Is there a complete gap above band 2 of a tetragonal lattice with space group P4₂mc?

An atom in the infinite continuum has H = −∇² + V with

V = (cos x + cos y) − (cos x cos z − cos y cos z) + 0.8 sin 2z.

The coordinates are the phases bᵢ·r of the cell's reciprocal basis, so ∇² = ∂x² + ∂y² + 0.75∂z², with energies in units of ħ²b₁²/2m. Reciprocal vectors G = (h, j, l) have integer entries, and |G|² = h² + j² + 0.75l². Bound Δ = min E₃(k) − max E₂(k), over the whole Brillouin zone of the primitive cell.

Bounds are rounded outwards (lower ones down, upper ones up), and squared distances are rounded up. Percentages and bounds on Δ come from the printed numbers, unless marked “before rounding” or “by slope”.

Term by term V ≥ −(1×2 + 1×2 + 0.8×1) = −4.8, and subdividing the cell proves V ≥ v = −2.81. Treated as separate oscillators (uncertified), the wells give Δ ≈ 0.77.

well at (in units of π) | per primitive cell | V | curvatures κ | quanta √(2κ) | lowest level
(1, 1, 3/4) | 2 | −2.80 | 0.293, 1.71, 2.40 | 0.766, 1.85, 2.19 | −0.40

Symmetry and time reversal leave 1/16 of the zone, a polyhedron with corners Γ = (0, 0, 0), Z = (0, 0, 1/2), X = (1/2, 0, 0), R = (1/2, 0, 1/2), M = (1/2, 1/2, 0) and A = (1/2, 1/2, 1/2), where |k|² ≤ 11/16. Plane waves up to a cutoff give upper bounds. On the rest H(k) ≥ d(G) = (|G| − |k|max)² − 2.81. If every d exceeds 0.3, subtracting Σ V|G⟩⟨G|V/(d − 0.3) over them (Schur) gives a lower matrix, whose levels below 0.3 are lower bounds at every k. Where a coarse search puts the edges, the two matrices give:

G² up to | waves | least d | E₂ at M | E₃ at X
3 | 29 | (√4 − 0.829)² − 2.81 ≈ −1.4 | ≤ −0.2733, no lower bound | ≤ −0.2006, no lower bound
5.75 | 81 | (√6.75 − 0.829)² − 2.81 ≈ 0.32 | [−19.2103, −0.3870] | [−1.9609, −0.3417]
9.75 | 147 | (√10 − 0.829)² − 2.81 ≈ 2.6 | [−0.4329, −0.4231] | [−0.3650, −0.3595]
14.75 | 277 | (√15.75 − 0.829)² − 2.81 ≈ 7.0 | [−0.42670, −0.42640] | [−0.36123, −0.36108]
20 | 455 | (√20.75 − 0.829)² − 2.81 ≈ 11.1 | [−0.426575, −0.426552] | [−0.361156, −0.361144]

With 455 waves, the symmetry points and corners show that Δ ≤ −0.3611 + 0.4266 = 0.0655:

k | levels for V = 0 | lower bands, roughly | E₂ | E₃
Γ | 0, 3/4 (×2) | −0.963 | [−0.5886, −0.5885] | [0.1101, 0.1102]
Z | 3/16 (×2), 19/16 (×8) | −0.820 | [−0.8196, −0.8195] | [0.2312, 0.2314]
X | 1/4 (×2), 1 (×4) | −0.912 | [−0.5014, −0.5013] | [−0.3612, −0.3611]
R | 7/16 (×4) | −0.807 | [−0.7044, −0.7043] | [−0.3505, −0.3504]
M | 1/2 (×4) | −0.845 | [−0.4266, −0.4265] | [−0.3505, −0.3504]
A | 11/16 (×8) | −0.691 | [−0.6909, −0.6907] | [−0.3411, −0.3409]

In between, use that H(k) − |k|² is affine in k. Cut the domain into eight cells and freeze the two lowest states of each centre. Their top Ritz value is at least E₂ and convex in k, so the corners prove E₂ ≤ −0.3302:

corners (worst 6 cells) | top Ritz value there
(1/4, 1/4, 1/4), (1/2, 1/4, 1/4), M, (1/2, 1/2, 1/4) | −0.5620, −0.5395, −0.3302, −0.4838
(1/4, 1/4, 0), X, M, (1/4, 1/4, 1/4) | −0.5156, −0.4128, −0.3405, −0.5412
(1/4, 1/4, 1/4), (1/2, 1/4, 0), M, (1/2, 1/4, 1/4) | −0.5533, −0.4352, −0.3474, −0.5285
Γ, X, R, A | −0.3600, −0.3659, −0.6138, −0.4752
Γ, Z, R, A | −0.3683, −0.7490, −0.6043, −0.4667
Γ, X, (1/4, 1/4, 0), (1/4, 1/4, 1/4) | −0.5301, −0.4181, −0.5193, −0.5452

For E₃, cut the domain afresh, and in each cell add to the lower matrix a large multiple of the projector on the centre's two lowest states. That has rank two, so the least eigenvalue μ is still at most E₃. For any point c, μ − |k − c|² is concave in k, so its least value at the corners bounds the whole cell. With rounded entries this gives E₃ ≥ −0.4938:

corners (worst 6 cells) | μ there | c | squared distance to c | least difference
Γ, X, M, (1/4, 1/4, 1/4) | 0.1016, −0.4097, −0.4491, −0.1656 | (0.5, 0.29, 0) | 0.3341, 0.0841, 0.0441, 0.1110 | −0.4938
(1/4, 1/4, 1/4), Z, R, A | −0.1664, 0.1922, −0.4073, −0.4321 | (0.5, 0.27, 0.5) | 0.1098, 0.3229, 0.0729, 0.0529 | −0.4850
Γ, X, R, (1/4, 1/4, 1/4) | 0.0617, −0.4083, −0.4224, −0.1681 | (0.5, 0, 0.27) | 0.3047, 0.0547, 0.0397, 0.1253 | −0.4630
(1/4, 1/4, 1/4), (1/2, 1/4, 1/4), R, A | −0.2184, −0.3604, −0.3618, −0.4186 | (0.5, 0.31, 0.5) | 0.1130, 0.0505, 0.0961, 0.0361 | −0.4579
(1/4, 1/4, 1/4), X, M, (1/2, 1/4, 1/4) | −0.2076, −0.3722, −0.4118, −0.3657 | (0.5, 0.29, 0) | 0.1110, 0.0841, 0.0441, 0.0485 | −0.4563
Γ, Z, R, (1/4, 1/4, 1/4) | 0.0191, 0.2254, −0.4447, −0.1738 | R | 0.4375, 0.2500, 0, 0.1719 | −0.4447

Conversely, E₂ ≥ −0.426575 at M and E₃ ≤ −0.361144 at X, so Δ ≤ 0.065431. The slack is the distance to that, as a share of its size. Now bisect the worst cell repeatedly, each half keeping its parent's bound if that is better. Here the corner values and distances aren't rounded. For comparison, the last column uses only that √(E + 2.81) has slope at most 1 in k, with at least as many cells.

cells | max E₂ ≤ | min E₃ ≥ | Δ ≥ | slack | time | Δ ≥, by slope
3 + 3 | −0.3161 | −0.5339 | −0.2178 | 433% | 1.5 s | −2.6325
8 + 8 | −0.3302 | −0.4934 | −0.1632 | 349% | 5.5 s | −1.8779
40 + 40 | −0.4181 | −0.3997 | 0.0184 | 72% | 30 s | −0.9969
200 + 200 | −0.4265 | −0.3683 | 0.0582 | 11% | 150 s | −0.4818
200 + 800 | −0.42655 | −0.36131 | 0.06524 | 0.29% | 530 s | −0.2067

So 0.06524 ≤ Δ ≤ 0.065431, and the gap is complete. Before rounding, the cutoff's uncertainty in the two levels behind the upper bound makes up 18% of this interval. Discarding the cells whose bounds rule them out puts the maximum within 0.0068 of M, up to symmetry. The oscillator estimate is about 12 times the gap.

The same proof at other depths gives:

V scaled by | max E₂ | min E₃ | Δ
0.25 | [0.5523, 0.5546] | [0.3772, 0.3779] | [−0.1774, −0.1744]
0.5 | [0.2675, 0.2677] | [0.2066, 0.2076] | [−0.0611, −0.0599]
0.75 | [−0.0216, −0.0214] | [−0.0530, −0.0489] | [−0.0316, −0.0273]
1 | [−0.426575, −0.42655] | [−0.36131, −0.361144] | [0.06524, 0.065431]

The gap opens between 0.75 and 1 times this depth.